Moment hierarchy for a compass–Γ-type model on the bilayer triangular lattice, K = (1, 1, 1), Γ = 0.2

Spins 1/2 with Pauli matrices σ = (X, Y, Z) sit on the infinite bilayer triangular lattice. Its 2D cell has two sites (A1, A2), and A1(1,0) is A1 shifted by (1,0) cells. Each cell's seven bonds form three symmetry classes:
class 1, K₁ = 1: x-bonds A1–A1(1,0), A2–A2(0,1); y-bonds A1–A1(0,1), A2–A2(1,0) (in a layer, making separate nets)
class 2, K₂ = 1: z-bonds A1–A1(1,−1), A2–A2(1,−1) (in a layer, making chains)
class 3, K₃ = 1: z-bond A1–A2 (rungs, making dimers)
H = Σ K σᵞᵢσᵞⱼ + Γ Σ (σᵅᵢσᵝⱼ + σᵝᵢσᵅⱼ) counts each bond once, with Γ = 0.2. Here γ is the bond's own axis, and α and β are the other two. Bound the ground-state energy per site, e.

Bounds and proved ranges are rounded outwards (lower ends down, upper ends up). Gaps and percentages come from the printed numbers.

Let k₁, k₂, k₃ be the means of ⟨σᵞσᵞ⟩ over each class and g₁, g₂, g₃ those of ⟨σᵅσᵝ + σᵝσᵅ⟩ over each class. Then e = 2k₁ + k₂ + 0.5 k₃ + 0.4 g₁ + 0.2 g₂ + 0.1 g₃. A symmetry that permutes the bonds' axes permutes X, Y and Z with them, by a rotation that includes time reversal if the permutation is odd. One bond is diagonal in Bell states, with levels −1, −1, 0.6, 1.4. Term by term, e ≥ −(7/2) × 1 = −3.5000.

Any state bounds e from above. These repeat a unit along the given cell vectors, perhaps with commuting or disjoint gates on top, so that interval arithmetic can evaluate them on the infinite lattice.
optimized unit | repeated by | e ≤
four unentangled spins | (1,0) (1,−2) | −1.5877
four spins with 14 commuting gates exp(−iθSᶻSᶻ), one a bond, in local axes | (1,0) (1,−2) | −1.7130
one 16-site cluster | (3,−2) (1,2) | −1.6616
one 16-site cluster joined by four 4-site gates | (2,0) (2,−4) | −1.7108

The matrix ⟨P†Q⟩ over any list of operators is positive semidefinite in every state. A ground state averaged over symmetries keeps its energy, so entries can be equated under translations and 8 point operations, and many vanish or coincide by spin symmetries and time reversal. Optimizing over the remaining entries, or moments, is a semidefinite program, whose dual certificate is verified in interval arithmetic. The list is centred on A1, with 1 included, and reach is the sum of an operator's sites' distances from the centre, in bonds. For example, with A1, A1(1,0), A1(0,1), A1(1,−1) as sites 0 to 3, the matrix's real part includes
P \ Q | X₀ | X₁ | Y₃ | iZ₀Y₂ | iZ₀Z₁
X₀ | 1 | k₁ | (1/2)g₂ | k₁ | (1/2)g₁
X₁ | k₁ | 1 | ⟨X₁Y₃⟩ | 0 | (1/2)g₁
Y₃ | (1/2)g₂ | ⟨X₁Y₃⟩ | 1 | 0 | 0
iZ₀Y₂ | k₁ | 0 | 0 | 1 | ⟨Z₁Y₂⟩
iZ₀Z₁ | (1/2)g₁ | (1/2)g₁ | 0 | ⟨Z₁Y₂⟩ | 1

rung | operators added (how many) | moments | e ≥ | relative gap to −1.7130 | seconds
1 | X, Y, Z to reach 1 (24); H's own bond strings to reach 1 (21) | 44 | −2.1232 | 24% | <0.1
2 | X, Y, Z to reach 2 (78); H's own bond strings to reach 2 (39) | 245 | −2.0897 | 22% | 0.3
3 | other Pauli strings on bonds to reach 2 (78) | 791 | −1.8248 | 6.5% | 1
4 | X, Y, Z to reach 4 (294); H's own bond strings to reach 3 (129) | 2620 | −1.7909 | 4.5% | 27

Starting from rung 3's −1.8248, each group of operators is either dropped or extended by one shell, and the extensions' gains were used to choose rung 4:
operators | e ≥ if dropped | next reach (how many) | moments | e ≥ if extended
X, Y, Z | −2.0509 | 3 (168) | 977 | −1.8012
H's own bond strings | −1.8292 | 3 (129) | 2176 | −1.8241
other Pauli strings on bonds | −2.0897 | not run | – | –
Dropping other Pauli strings on bonds costs most, 0.2649 or 237% of that rung's gap. Of the extensions that were run, that of X, Y, Z gains most, 0.0236 or 21% of that rung's gap.

Rung 4 raises the −3.5000 found by hand to −1.7909, with a separate certificate that isn't printed. So −1.7909 ≤ e ≤ −1.7130, which is 0.1253 to 0.2032 below the unentangled state's −1.5877. Diagonalizing 16 sites with periods (3,−2) (1,2) gives an uncertified −1.7409. Minimizing and maximizing a mean under rung 3 and e ≤ −1.7130 bounds it too.
symmetry-averaged mean | rung 4, uncertified | best trial state | proved range
k₁ | −0.280 | −0.170 | −0.517 to −0.102
k₂ | −0.739 | −0.847 | −0.955 to −0.332
k₃ | −0.736 | −0.844 | not run
g₁ | −0.240 | −0.249 | not run
g₂ | −0.041 | 0.019 | not run
g₃ | −0.194 | −0.076 | −0.704 to 0.378

At other values of Γ, rung 3 and a state with commuting gates, its repeating unit and angles chosen afresh for each row, give these bounds, beside some of the rung's uncertified means:
Γ | e ≥ | e ≤ | relative gap | g₁ | g₂ | g₃
−0.4 | −1.9736 | −1.8521 | 6.6% | 0.32 | 0.21 | 0.15
−0.2 | −1.8203 | −1.7114 | 6.4% | 0.21 | 0.10 | 0.10
0 | −1.7601 | −1.6606 | 6.0% | 0.00 | 0.00 | 0.00
0.4 | −1.9830 | −1.8585 | 6.7% | −0.31 | −0.09 | −0.35
0.6 | −2.1679 | −2.0577 | 5.4% | −0.33 | −0.10 | −0.42
1 | −2.6089 | −2.5238 | 3.4% | −0.32 | −0.32 | −0.66